Certifying the spin gap of an acyclic C₁₂H₁₄ non-Kekulé diradical in the Hubbard model

The molecule is C₁₂H₁₄, with the SMILES [CH2]C(=C)C(=C)C=C([CH2])C(=C)C=C. Its 12 carbons, numbered in that order, have one π orbital each, and the 11 bonds are 1–2–3, 4–5, 6–7–8, 9–10, 11–12, 2–4, 4–6, 7–9 and 9–11. The Hamiltonian is H = −t Σ hᵢⱼ + U Σ nᵢ↑nᵢ↓, where hᵢⱼ = Σσ (c†ᵢσ cⱼσ + h.c.) hops along a bond. Here t = 1 and U = 4, so energies are in units of t.

For 12 π electrons in this finite lattice model, E(S) is the lowest energy with total spin S. Which spin lies lowest, and by how much?

Bounds are rounded outwards (lower ones down, upper ones up). Gaps and ratios come from the rounded numbers.

The Hückel levels are ±2.192, ±1.891, ±1.255, ±0.865, ±0.544 and 0 (twice), so 12 free electrons leave an open shell, with two in the two orbitals at 0. That level is spanned by |1⟩ − |3⟩ and |5⟩ − |6⟩ + |8⟩, which share no atom. Atoms 1, 3, 4, 7, 10 and 11 form one sublattice, against six in the other, so Lieb's theorem gives S = 0, but not the size of the gap. The table has the first four of the seven possible spins.

S | multiplets | free electrons | E(S) ≤ (Lanczos vector)
0 | 226,512 | −13.49 | −6.1920
1 | 382,239 | −13.49 | −6.1438
2 | 196,625 | −12.41 | −5.6663
3 | 44,044 | −10.68 | −4.9115

The trial states suggest Δ = E(1) − E(0) ≈ 0.0482, but a positive lower bound on Δ needs a lower bound on E(1) above −6.1920. We minimize ⟨H⟩ over moments for which ⟨A†B⟩ is a positive semidefinite matrix, and verify the dual solution in interval arithmetic. The sector enters as ⟨A†Z⟩ = 0 for Z = Σnᵢ − 12 and the total Sᶻ − S and S⁺, which annihilate a multiplet's top state. Moments are averaged over particle–hole conjugation and the symmetry (1↔3). Rung 0 draws A and B from 1, cᵢσ, nᵢ, nᵢ↑nᵢ↓, cᵢ↑cᵢ↓ and the spins Sᵢ, and each later rung adds a family, all together with adjoints, spin-rotated images and i ↔ j.

rung | added | moments | seconds | E(0) ≥ | E(1) ≥ | Δ ≥ | Δ ≤
0 | – | 265 and 469 | 0.5 | −13.4946 | −13.4946 | −7.3026 | 7.3508
1 | nᵢ↓cᵢ↑ on the 12 atoms | 346 and 636 | 0.8 | −7.2277 | −6.9975 | −0.8055 | 1.0839
2 | Sᶻᵢcⱼ↑ + S⁻ᵢcⱼ↓ on the 11 bonds | 607 and 1196 | 2.5 | −6.5922 | −6.4665 | −0.2745 | 0.4484
3 | Sᶻᵢcₖ↑ + S⁻ᵢcₖ↓ on the 14 pairs i, k two bonds apart | 1173 and 2381 | 12 | −6.3423 | −6.2903 | −0.0983 | 0.1985
4 | c†ⱼ↓cᵢ↑cᵢ↓ on the 11 bonds | 1734 and 3563 | 30 | −6.3358 | −6.2835 | −0.0915 | 0.1920
5 | c†ᵢσ cⱼσ′ and cᵢσ cⱼσ′ on the 11 bonds | 1998 and 4180 | 42 | −6.3251 | −6.2714 | −0.0794 | 0.1813

No rung proves Δ > 0: the last leaves 0.1276 between the bounds on E(1), which is 2.6 times the expected gap. The differences of each rung's two lower bounds, 0.2302, 0.1257, 0.0520, 0.0523 and 0.0537 from rung 1 on, are only estimates. At rung 2, a rotation-invariant mixture with only ⟨S²⟩ ≥ 2 has 607 moments and gives E(1) ≥ −6.6044, a loss of 0.1379. Keeping Sᶻ = 1 but dropping the condition on S⁺ gives −6.4757, a loss of 0.0092.

Some uncertified moments at rung 5, beside the symmetry-averaged trial states', are:

moment | S = 0, optimum | S = 0, trial | S = 1, optimum | S = 1, trial
⟨Sᶻ₁⟩ | 0.000 | 0.000 | 0.285 | 0.293
⟨Sᶻ₂⟩ | 0.000 | 0.000 | −0.080 | −0.085
⟨Sᶻ₄⟩ | 0.000 | 0.000 | −0.039 | −0.061
⟨Sᶻ₅⟩ | 0.000 | 0.000 | 0.186 | 0.197
⟨Sᶻ₆⟩ | 0.000 | 0.000 | 0.165 | 0.226
⟨Sᶻ₇⟩ | 0.000 | 0.000 | −0.057 | −0.089
⟨Sᶻ₈⟩ | 0.000 | 0.000 | 0.211 | 0.234
⟨Sᶻ₉⟩ | 0.000 | 0.000 | 0.023 | 0.037
⟨h₁₂⟩ | 0.990 | 0.995 | 0.990 | 1.002
⟨h₂₄⟩ | 0.672 | 0.647 | 0.639 | 0.572
⟨h₄₅⟩ | 1.054 | 1.075 | 1.057 | 1.117
⟨h₄₆⟩ | 0.920 | 0.878 | 0.912 | 0.851
⟨h₆₇⟩ | 0.906 | 0.839 | 0.911 | 0.866
⟨h₇₈⟩ | 1.059 | 1.115 | 1.036 | 1.087
⟨h₇₉⟩ | 0.685 | 0.618 | 0.690 | 0.620
⟨h₉,₁₀⟩ | 1.196 | 1.238 | 1.183 | 1.236
electrons per orbital at −0.865 | 1.662 | 1.645 | 1.655 | 1.655
electrons per orbital at −0.544 | 1.569 | 1.583 | 1.555 | 1.582
electrons per orbital at 0.000 | 1.000 | 1.000 | 1.000 | 1.000
electrons per orbital at 0.544 | 0.431 | 0.417 | 0.445 | 0.418

For other values of U the first rungs give these lower bounds on Δ.

U | E(0) ≤ | E(1) ≤ | difference | rung 1 | rung 2 | rung 3
1 | −10.972 | −10.959 | 0.013 | −0.142 | −0.045 | −0.017
2 | −8.960 | −8.927 | 0.033 | −0.416 | −0.127 | −0.050
8 | −3.565 | −3.528 | 0.037 | −0.881 | −0.314 | −0.082
16 | −1.860 | −1.839 | 0.021 | −0.603 | −0.205 | −0.032